How much charge puts NeH¹⁰⁺'s 1sσ level at −50?

An electron in ℝ³ has H = −½Δ − λ(10/r_A + 1/r_B) in atomic units, with A and B fixed 0.1 apart. 1sσ is the lowest level with axial angular momentum 0. We enclose the coupling λ at which its energy is −50.

Bounds are rounded outwards (lower ones down, upper ones up), and the denominator ⟨P·WP⟩ is rounded down. Gaps come from the printed bounds.

Put ξ = (r_A+r_B)/0.1, η = (r_B−r_A)/0.1 and ψ = e^(−0.5ξ)P(ξ,η). Times 2r_Ar_B, the equation becomes LP = λWP, with W = 1.1ξ + 0.9η ≥ 0.2 and
LP = −(ξ²−1)(P_ξξ − P_ξ) − 2ξ(P_ξ − 0.5P) − (1−η²)(P_ηη − 0.25P) + 2ηP_η.
L is symmetric for the weight e^(−ξ), under which ξ and η are independent, with ⟨ξ⟩ = 2, ⟨ξ²⟩ = 5, ⟨η²⟩ = 1/3, ⟨η⁴⟩ = 1/5, ⟨η⁶⟩ = 1/7, ⟨η⁸⟩ = 1/9 and ⟨η¹⁰⟩ = 1/11.

λ is the lowest eigenvalue of this problem, and Temple's bound needs a floor ρ under the second. The values of 1/λ are the eigenvalues of the attraction relative to −½Δ + 50. For one charge Z they are (1/10)Z times 1 (once), 1/2, 1/3, …, from hydrogen's levels at m = 0. By Weyl's inequality, the sum's second is at most A's second plus B's first. So 1/λ₂ ≤ (1)(1/2) + (1/10)(1), and ρ = 5/3 will do. Adding the two top ones already gives λ ≥ 10/11.

L acts as
L(1) = 0.25 + ξ − 0.25η²,
L(η) = 2.25η + ξη − 0.25η³,
L(η²) = −2 + 6.25η² + ξη² − 0.25η⁴,
L(η³) = −6η + 12.25η³ + ξη³ − 0.25η⁵,
so P = 47 + 20η + 5η² + η³ has LP = 1.75 + 47ξ + 39η + 20ξη + 19.5η² + 5ξη² + 7.25η³ + ξη³ − 1.25η⁴ − 0.25η⁵ and WP = 51.7ξ + 42.3η + 22ξη + 18η² + 5.5ξη² + 4.5η³ + 1.1ξη³ + 0.9η⁴.
Then ⟨P·LP⟩/⟨P·WP⟩ ≈ 5718.903/6144.920, the mean, is between 0.93067 and 0.93068, so λ ≤ 0.93068. The residual f = LP − 0.93WP is
1.75 − 1.081ξ − 0.339η − 0.46ξη + 2.76η² − 0.115ξη² + 3.065η³ − 0.023ξη³ − 2.087η⁴ − 0.25η⁵.
Averaged over η, f² is about 6.008 − 5.506ξ + 1.329ξ², and its exact coefficients give ⟨f²⟩ ≤ 1.65. The variance is at most ⟨f²/W⟩/⟨P·WP⟩, and W ≥ 0.2 puts that under 1.65/(0.2×6144.920) ≤ 0.00135. Temple's bound, mean − variance/(ρ − mean), is λ ≥ 0.93067 − 0.00135/(5/3 − 0.93068) ≥ 0.9288.

Goerisch's device recovers what W ≥ 0.2 wastes: for any polynomial w, ⟨f²/W⟩ ≤ 2⟨fw⟩ − ⟨Ww²⟩ + ⟨(f−Ww)²⟩/0.2. From 8.25 at w = 0, the best w of degrees (0,1) in ξ and η gives 6.75 (λ ≥ 0.92917), (1,2) gives 2.56 (λ ≥ 0.93010), (1,4) gives 1.96 (λ ≥ 0.93023), (2,6) gives 1.06 (λ ≥ 0.93043) and (4,8) gives 0.691 (λ ≥ 0.93051).

At w = 0, dropping any term but the 47 from 47 + 20η + 5η² + η³ leaves [0.066, 0.982] without 20η, [0.836, 0.933] without 5η² and [0.9266, 0.9308] without η³.

Lehmann's method maximizes Temple's bound over all P of given degrees in ξ and η, still with ρ = 5/3. The small w has the same degrees as P, and the large w, which the gap refers to, one more in ξ and two more in η. Each row raises whichever degree turns out to help more.
degrees | λ ≥ (small w) | λ ≥ (large w) | λ ≤ | gap/λ | time
(0,0) | 0.142 | 0.792 | 0.985 | 21% | 2 ms
(0,1) | 0.871 | 0.920 | 0.933 | 1.4% | 3 ms
(0,2) | 0.92771 | 0.92996 | 0.93069 | 0.078% | 4 ms
(0,3) | 0.92940 | 0.93029 | 0.93067 | 0.041% | 6 ms
(1,3) | 0.930343 | 0.930512 | 0.930606 | 0.010% | 20 ms
(2,3) | 0.930521 | 0.930570 | 0.930601 | 0.0033% | 40 ms
(3,3) | 0.930567 | 0.930587 | 0.930600 | 0.0014% | 0.1 s
(4,3) | 0.9305810 | 0.9305934 | 0.9305993 | 0.00063% | 0.2 s
(4,4) | 0.9305919 | 0.9305958 | 0.9305992 | 0.00037% | 0.3 s

By scaling, charges 10 and 1 at the distance 0.1λ have the energy (−50)/λ². By the virial theorem, distance times energy falls as they part, so NeH¹⁰⁺ at 0.1 has 1sσ below (−50)/0.9306 ≤ −53.72.